Three pairs in 10 levels of a Dirac cone, with a coupling of finite range in energy

A grain has 10 twofold levels at ε₁, …, ε₁₀ = 0, 0.8, 1.9, 5, 6.1, 6.9, 7.5, 8.1, 8.6, 9. With b_i† creating a pair in level i and n_i = b_i†b_i = 0 or 1, H = Σ 2ε_i n_i − Σ G_ij b_i†b_j, where G_ij = 1 for |i − j| ≤ 4 and 0 beyond. Bound the lowest energy E of 6 electrons that are all paired (120 states).

Bounds are rounded outwards (lower ones down, upper ones up). Gaps come from the printed numbers.

The best single filling of three levels gives E ≤ 5.4 − 3 = 2.4. Second-order perturbation theory lowers that by 1²/6.2 + 1²/8.4 + 1²/8.4 + 1²/10 + … (9 terms) ≈ 0.947, to 1.453, which the bounds below show to be over E. ⟨H⟩ is linear in the positive matrix P_ij = ⟨b_i†b_j⟩ of trace 3, and a single pair's energies are ≥ −2.44, 0.81, 3.01, 7.96, …, so E ≥ 3·(−2.44) = −7.32. Yang's cap of 3·8/10 = 12/5 on P's eigenvalues gives E ≥ (12/5)·(−2.44) + (3/5)·0.81 ≥ −5.37.

Projected BCS gives E ≤ 0.824 and diagonalization gives E ≤ 0.750, a gain of 1.65 on the single filling, and gaps are shares of that. Minimizing ⟨H⟩ under more and more conditions that every state obeys (⪰ 0 marks a Gram matrix) gives lower bounds:
(1) P ⪰ 0, ⟨n_i⟩ ≤ 1 and Σ⟨n_i⟩ = 3 (55 moments, 20 ms): E ≥ −6.384, gap 432%. This optimum has |P(1,2)| = 1.00, above √((1 − ⟨n₁⟩)(1 − ⟨n₂⟩)) = √((1 − 1.00)(1 − 1.00)), which (2) forbids.
(2) Holes, ⟨b_i b_j†⟩ ⪰ 0 (55 moments, 20 ms): E ≥ 0.304, gap 27%.
(3) Positive density matrices for all 45 sets of two levels (100 moments, 0.1 s): E ≥ 0.304, no gain to these digits.
(4) ⟨n_i n_j⟩ ⪰ 0 and Σ_j ⟨n_i n_j⟩ = 3⟨n_i⟩ (100 moments, 0.1 s): E ≥ 0.632, gap 7.2%.
(5) The 20 matrices ⟨m b_i†b_j + (1 − m) b_j b_i†⟩ ⪰ 0, with m = n_k or 1 − n_k and i, j ≠ k (100 moments, 0.2 s): E ≥ 0.632, no gain to these digits.
(6) Both halves of (5) separately, with Σ_(k≠i,j) ⟨n_k b_i†b_j⟩ = 2 P_ij for i ≠ j (460 moments, 0.4 s): E ≥ 0.674, gap 4.6%.
At (5), dropping (2) gives 0.630, (3) gives 0.304 and (4) gives 0.446.

Some of the moments at some of these optima (uncertified), beside the trial states':
optimum | (1) | (2) | (4) | (6) | projected BCS | diagonalization
⟨n₁⟩ | 1.00 | 0.87 | 0.95 | 0.95 | 0.96 | 0.96
⟨n₂⟩ | 1.00 | 0.80 | 0.91 | 0.91 | 0.92 | 0.92
⟨n₃⟩ | 0.71 | 0.73 | 0.83 | 0.84 | 0.84 | 0.84
⟨n₄⟩ | 0.13 | 0.27 | 0.12 | 0.12 | 0.12 | 0.12
⟨n₅⟩ | 0.09 | 0.16 | 0.08 | 0.08 | 0.08 | 0.08
⟨n₆⟩ | 0.04 | 0.09 | 0.06 | 0.05 | 0.05 | 0.05
⟨n₇⟩ | 0.02 | 0.05 | 0.03 | 0.03 | 0.02 | 0.03
⟨n₁₀⟩ | 0.0006 | 0.003 | 0.002 | 0.002 | 0.001 | 0.001
P(3,1) | 0.84 | 0.18 | 0.08 | 0.08 | 0.08 | 0.07
P(3,2) | 0.84 | 0.23 | 0.10 | 0.11 | 0.11 | 0.10
P(3,4) | 0.31 | 0.37 | 0.23 | 0.23 | 0.24 | 0.23
P(3,5) | 0.26 | 0.28 | 0.19 | 0.19 | 0.19 | 0.19
P(3,10) | 0.02 | 0.04 | 0.03 | 0.03 | 0.03 | 0.03
P's top eigenvalue | 3.00 | 1.75 | 1.33 | 1.33 | 1.30 | 1.30

So E is 0.674 to 0.750, with the lower bound from step (6), whose own certificate isn't printed. Other sectors are bounded by separate runs of step (6) and of the trial states. With levels 3 and 4 blocked by single electrons (energy 1.9 + 5) and two pairs in the rest, the total is 6.196 to 6.197. Breaking that pair changes the energy by 5.446 to 5.523, against 3.1 without interaction. With levels 2 and 4 blocked by single electrons (energy 0.8 + 5) and two pairs in the rest, the total is 7.086 to 7.087. Breaking that pair changes the energy by 6.336 to 6.413, against 4.2 without interaction.